The best shape of cluster for the attractive Hubbard model on the square lattice at n = 1/4

Spin-½ electrons move on an infinite two-dimensional lattice. The bond vectors, in the lattice basis, are (1,0), (0,1). Each site has four bonds.

  H = −Σ_bonds t T_ij + Σ_sites U d_i,

with T_ij = Σ_σ (c†_iσ c_jσ + h.c.), n_i = n_i↑ + n_i↓ and d_i = n_i↑ n_i↓. Here t = 1 and U = −8. There are n = 1/4 electrons per site, and e is the ground-state energy per site.

Which of these clusters of five sites gives the highest lower bound on e? Sites are named by position, so 10 is the site at (1,0).
  (a) 00 01 02 10 12
  (b) 01 02 10 11 21
  (c) 01 10 11 12 21
  (d) 00 01 02 10 11

Bounds are rounded outwards (lower ones down, upper ones up). Gaps come from the printed numbers.

Averaging a ground state over the lattice's symmetries keeps its energy and gives equivalent terms equal means. So if a cluster operator h has the same total coefficient, for each type of term, as one cell of H − μ Σ n_i, then e − 0.25μ = ⟨h⟩, which is at least the lowest level λ of h over all sectors of particle number and Sᶻ. Each bound has its own best μ, and a cluster's means refer to a mixture of the lowest states of h with the right density. A cell has two bonds, so with the sites numbered as listed, equal weights are:
cluster | bonds | shape | weight of a bond | of a site
(a) | 12 14 23 35 | path | 1/2 | 1/5
(b) | 12 14 34 45 | tree | 1/2 | 1/5
(c) | 13 23 34 35 | star | 1/2 | 1/5
(d) | 12 14 23 25 45 | 4-ring, one dangling site | 2/5 | 1/5

Upper bounds come from trial states. Uncorrelated sites, filled at random so as to minimize just the on-site terms, have energy −1. A BCS state (on-site pair amplitudes up to 0.29) gives e ≤ −1.2171. Separate strips holding 7/8 of the bonds, in matrix-product states of bond dimension 120, give e ≤ −1.2130. A gap is the distance from a lower bound to −1.2171, relative to the energy −1 + 1.2171 = 0.2171 gained over the uncorrelated sites.

Each bound is at its best μ. N lists the particle numbers in one optimal mixture, with uncertified probabilities.
cluster | equal weights | optimized weights | gap | N | seconds
(a) | −1.5436 | −1.4308 | 98% | 0 (0.375), 2 (0.625) | 0.2
(b) | −1.6156 | −1.4067 | 87% | 0 (0.37), 1 (0.01), 2 (0.62) | 0.2
(c) | −1.7126 | −1.3904 | 80% | 0 (0.375), 2 (0.625) | 0.1
(d) | −1.4953 | −1.4051 | 87% | 0 (0.374), 2 (0.624), others (0.002) | 0.2

Cluster (c) is best after optimization, while with equal weights (d) is best. More bonds do not settle it: (d) has 5, against 4 in (c). Reweighting helps (c) most, by 0.3222.

The weights of (a), at μ = −5.72, round to
  h = −1.44(T_12 + T_23)/2 − 0.56(T_14 + T_35)/2 − 4.4(d_1 + d_3)/2 − 3.54 d_2 − 0.06(d_4 + d_5)/2 + 3.06(n_1 + n_3)/2 + 2.39 n_2 + 0.27(n_4 + n_5)/2.
With 0, 1, 2, … electrons the lowest levels are about 0.000, 0.06, −0.001, 0.07, 0.09, 0.32, 0.45, 1.16, 1.39, 3.09, 3.44. The proved minimum gives e ≥ −0.0012 − 5.72 × 0.25 = −1.4312. A separate certificate, not shown, has less rounded coefficients, and its own minimum over all particle numbers gives −1.4308.

The weights of (d), at μ = −5.62, round to
  h = −1.27(T_12 + T_25)/2 − 0.21(T_14 + T_45)/2 − 0.52 T_23 − 2.61(d_1 + d_5)/2 − 4.92 d_2 − 0.57 d_3 + 0.1 d_4 + 1.91(n_1 + n_5)/2 + 3.18 n_2 + 0.49 n_3 + 0.04 n_4.
The levels are about 0.000, 0.006, −0.0005, 0.05, 0.17, 0.46, 0.61, 0.94, 1.11, 2.91, 3.24. The proved minimum gives e ≥ −0.0005 − 5.62 × 0.25 = −1.4055. A separate certificate with less rounded coefficients gives −1.4051.

For (c), at μ = −5.56, h is the sum over rows of the coefficient times the average of the operators.
operators | equal share | mean at equal shares (uncertified) | optimized coefficient, rounded
d_i, total −8:
  d_1, d_2, d_4, d_5 | 4/5 | 0.02 | −2.44
  d_3 | 1/5 | 0.31 | −5.56
n_i, total 5.56:
  n_1, n_2, n_4, n_5 | 4/5 | 0.11 | 2
  n_3 | 1/5 | 0.82 | 3.56
The terms that leave no choice add −2(T_13 + T_23 + T_34 + T_35)/4.
The levels are about 0.000, 0.20, −0.001, 0.36, 0.30, 0.69, 0.63, 1.05, 0.96, 2.80, 3.12. The proved minimum gives e ≥ −0.0007 − 5.56 × 0.25 = −1.3907. A separate certificate with less rounded coefficients gives −1.3904. Equal weights let ⟨n_3⟩ exceed ⟨n_1⟩ by 0.71, and the optimum brings both to about 0.25.

The gap 0.1733 of (c) splits among the terms of H by the difference of their uncertified means:
term | coefficient per site | mean in the bound | in the best trial state | part of the gap
T_ij | −2 | 0.3846 | 0.2143 | 0.3406
d_i | −8 | 0.0777 | 0.0986 | −0.1672
These approximate parts add up to 0.1734.

Two shapes can share H, each adding its own λ. Pairing (c) with (a), (b) or (d) gains nothing at this precision.

Result: −1.3904 ≤ e ≤ −1.2171, a gap of 80%. The lower bound comes from the separate certificate for cluster (c).

With U tripled, the optimized bounds become (a) −3.1631, (b) −3.1300, (c) −3.1062 and (d) −3.1276, so the lead is unchanged.